Eleven neutrons in the 0j15/2 shell with an attraction in J = 4 pairs alone: bounds on the lowest I = 1/2 level

Eleven neutrons occupy one j = 15/2 orbit, a finite basis of 16 states. In MeV,
H = −n₄,
where n_J counts the pairs of angular momentum J = 0, 2, …, 14. The lowest level thus has as many J = 4 pairs as its quantum numbers permit. Bound E, the lowest of the two levels with total spin I = 1/2.

Bounds are rounded outwards (lower ones down, upper ones up), and the certificate's collected terms down. Gaps and percentages come from the printed numbers.

⟨H⟩ depends only on the mean n_J ≥ 0, so minimizing it under any conditions that every state obeys bounds E from below. There are 11·10/2 = 55 pairs, so E ≥ 55·(−1) = −55. Written as a sum over pairs, I² fixes X = 6 n₂ + 20 n₄ + 42 n₆ + 72 n₈ + 110 n₁₀ + 156 n₁₂ + 210 n₁₄ at I(I + 1) + 11·9·j(j + 1) = 3/4 + 25245/4 = 6312. These sum rules give −27.57, at n₄ ≈ 27.57 and n₁₄ ≈ 27.43.

The square of the rank-k multipole operator (k = 2, …, 15) can't be negative. Recoupled into pairs, it is G_k = 11 + 2 Σ R_k(J) n_J ≥ 0, with R_k(J) = −16{15/2 15/2 J; 15/2 15/2 k} (a 6j symbol). The five holes form pairs too. In a channel of w = 2J + 1 states, reordering the operators counts h_J = n_J + w(1 − 2·11/16) ≥ 0 of them, so n₀ ≥ 3/8, n₂ ≥ 15/8, n₄ ≥ 27/8, n₆ ≥ 39/8, n₈ ≥ 51/8, n₁₀ ≥ 63/8, n₁₂ ≥ 75/8 and n₁₄ ≥ 87/8. With v particles unpaired (the seniority), the quasi-spin Casimir gives n₀ = (11 − v)(7 − v)/32. Only v = 5 occurs here, so n₀ = 3/8.

Of these 23 inequalities the minimum violates 13. Each step imposes the violated one that raises the bound most. Only the closest runners-up are named, and bounds come from the unrounded minima.
1. G₆ = 11 + (125970 n₀ + 21242 n₂ − 55590 n₄ + 4802 n₆ + 39882 n₈ − 36270 n₁₀ + 16354 n₁₂ − 38870 n₁₄)/62985 is −30.3 there. Imposing G₆ ≥ 0 gives E ≥ −18.54, at n₄ ≈ 18.54, n₁₂ ≈ 31.78 and n₁₄ ≈ 4.68. In its place, G₃ (which was −17) would give −18.85, G₁₅ (which was −4.5) would give −19.53 and G₁₁ (which was −9.9) would give −21.73.
2. G₃ = 11 − (881790 n₀ + 642694 n₂ + 194470 n₄ − 236642 n₆ − 400722 n₈ − 164970 n₁₀ + 294294 n₁₂ + 248430 n₁₄)/440895 is −21.0 there. Imposing G₃ ≥ 0 gives E ≥ −14.64, at n₄ ≈ 14.64, n₈ ≈ 13.19, n₁₂ ≈ 11.78 and n₁₄ ≈ 15.39. In its place, n₁₀ ≥ 63/8 would give −14.82, G₉ (which was −13) would give −15.19 and n₆ ≥ 39/8 would give −15.58.
3. Imposing n₁₀ ≥ 63/8 gives E ≥ −12.24, at n₄ ≈ 12.23, n₈ ≈ 8.75, n₁₀ = 63/8, n₁₂ ≈ 17.02 and n₁₄ ≈ 9.12. In its place, n₆ ≥ 39/8 would give −12.70.
4. G₁₁ ≈ 11 − 2 n₀ + 1.0073 n₂ − 0.7545 n₄ + 0.5643 n₆ − 0.1978 n₈ − 0.6286 n₁₀ − 0.1167 n₁₂ − 0.0035 n₁₄ is −6.93 there. Imposing G₁₁ ≥ 0 gives E ≥ −9.46, at n₄ ≈ 9.45, n₆ ≈ 6.98, n₈ ≈ 3.81, n₁₀ = 63/8, n₁₂ ≈ 17.70 and n₁₄ ≈ 9.18. In its place, n₆ ≥ 39/8 would give −10.30.
5. Imposing n₀ ≥ 3/8 gives E ≥ −9.09, at n₀ = 3/8, n₄ ≈ 9.09, n₆ ≈ 7.48, n₈ ≈ 3.73, n₁₀ = 63/8, n₁₂ ≈ 16.20 and n₁₄ ≈ 10.26. In its place, G₁₄ (which was −2.9) would give −9.13.
6. Imposing n₂ ≥ 15/8 gives E ≥ −8.82, at n₀ = 3/8, n₂ = 15/8, n₄ ≈ 8.82, n₆ ≈ 4.09, n₈ ≈ 7.12, n₁₀ = 63/8, n₁₂ ≈ 11.92 and n₁₄ ≈ 12.93. In its place, G₁₄ (which was −2.1) would give −8.85.
7. Imposing n₆ ≥ 39/8 gives E ≥ −8.51, at n₀ = 3/8, n₂ = 15/8, n₄ ≈ 8.51, n₆ = 39/8, n₈ ≈ 6.56, n₁₀ = 63/8, n₁₂ ≈ 12.00 and n₁₄ ≈ 12.93.
Now all 23 hold, and G₁₁ is no longer tight. For a certificate, subtract the conditions with rounded multipliers, collect terms, and give all 55 pairs the lowest coefficient:
H ≥ H − 0.3255 G₆ − 0.18546 G₃ − 0.30546 h₁₀ − 0.44937 h₀ − 0.86046 h₂ − 0.39814 h₆ − 0.0049278 (X − 6312)
≥ 31.6120 − 0.7295 n₀ − 0.7295 n₂ − 0.7295 n₄ − 0.7295 n₆ − 0.7295 n₈ − 0.7295 n₁₀ − 0.7295 n₁₂ − 0.7295 n₁₄
≥ 31.6120 − 55·0.7295 ≥ −8.52. The unrounded certificate, which isn't printed, proves the stronger −8.51.
Leaving out one group at a time, the linear program falls to −9.40 without the even-rank G_k, to −8.97 without the hole pairs and to −8.57 without the odd-rank G_k, and can spare seniority.

Trial states in this sector bound E from above. One of greatest G₂, with n_J ≈ 0.38, 2.81, 4.49, 6.91, 7.52, 9.69, 10.45, 12.75, gives E ≤ −4.49. The best I = 1/2 vector in 190 determinants (0.1 s), with n_J ≈ 0.38, 2.25, 5.15, 5.60, 8.81, 10.40, 9.71, 12.70, gives E ≤ −5.15. The best vector's excess of 3.37 MeV over −8.52 comes from the certificate's terms (multiplier times value in the unrounded state), led by 0.18546·5.95 for G₃ (32.7%), 0.3255·2.66 for G₆ (25.7%), 0.30546·2.53 for h₁₀ (22.9%), 0.86046·0.380 for h₂ (9.7%) and 0.39814·0.724 for h₆ (8.6%).

For O of the form a†a†a† (T1) or a†a†a (T2), the three-body terms of O†O + OO† ≥ 0 cancel, which leaves 40 matrix conditions on the n_J, of size ≤ 8. Step 7 violates 18, above all T2 at rank 3/2. That one implies 259 n₀ − 15 n₂ − 45 n₄ + 84 n₆ + 26 n₈ + 48 n₁₀ − 45 n₁₂ − 22 n₁₄ ≥ 0, where step 7 has −180, and this cut alone gives −7.88. With all 40, a minimum (uncertified) has n_J ≈ 0.38, 2.34, 6.85, 5.09, 7.56, 8.91, 10.94, 12.94.
conditions | E ≥ | gap | time
sum rules | −27.57 | 2198% | <1 ms
linear program | −8.51 | 329% | 2 ms
+ T1 | −8.51 | 329% | 30 ms
+ T2 | −6.85 | 167% | 60 ms
Gaps to the upper bound are shares of the 1.02 MeV of binding below −4.13, the mean energy of all states. So −6.85 ≤ E ≤ −5.15 MeV, with the lower bound from the T2 row, whose own certificate isn't printed.

Nearby spins have these numbers of levels, two lower bounds and upper bound.
I | levels | linear program | + T1, T2 | E ≤
1/2 | 2 | −8.51 | −6.85 | −5.15
3/2 | 4 | −8.50 | −6.93 | −5.30
5/2 | 6 | −8.47 | −6.91 | −6.00
7/2 | 8 | −8.44 | −6.89 | −6.16
9/2 | 9 | −8.40 | −6.85 | −5.57
11/2 | 11 | −8.34 | −6.81 | −5.64
13/2 | 11 | −8.28 | −6.77 | −5.70
15/2 | 13 | −8.20 | −6.71 | −6.10
The ground state lies at or below −6.16. Run on all 27 possible spins, listed or not, the linear program leaves I ≤ 41/2 for it, the least bound among the rest being −6.13 at I = 43/2. Adding T1 and T2 leaves I ≤ 27/2, the least bound among the rest being −6.14 at I = 29/2.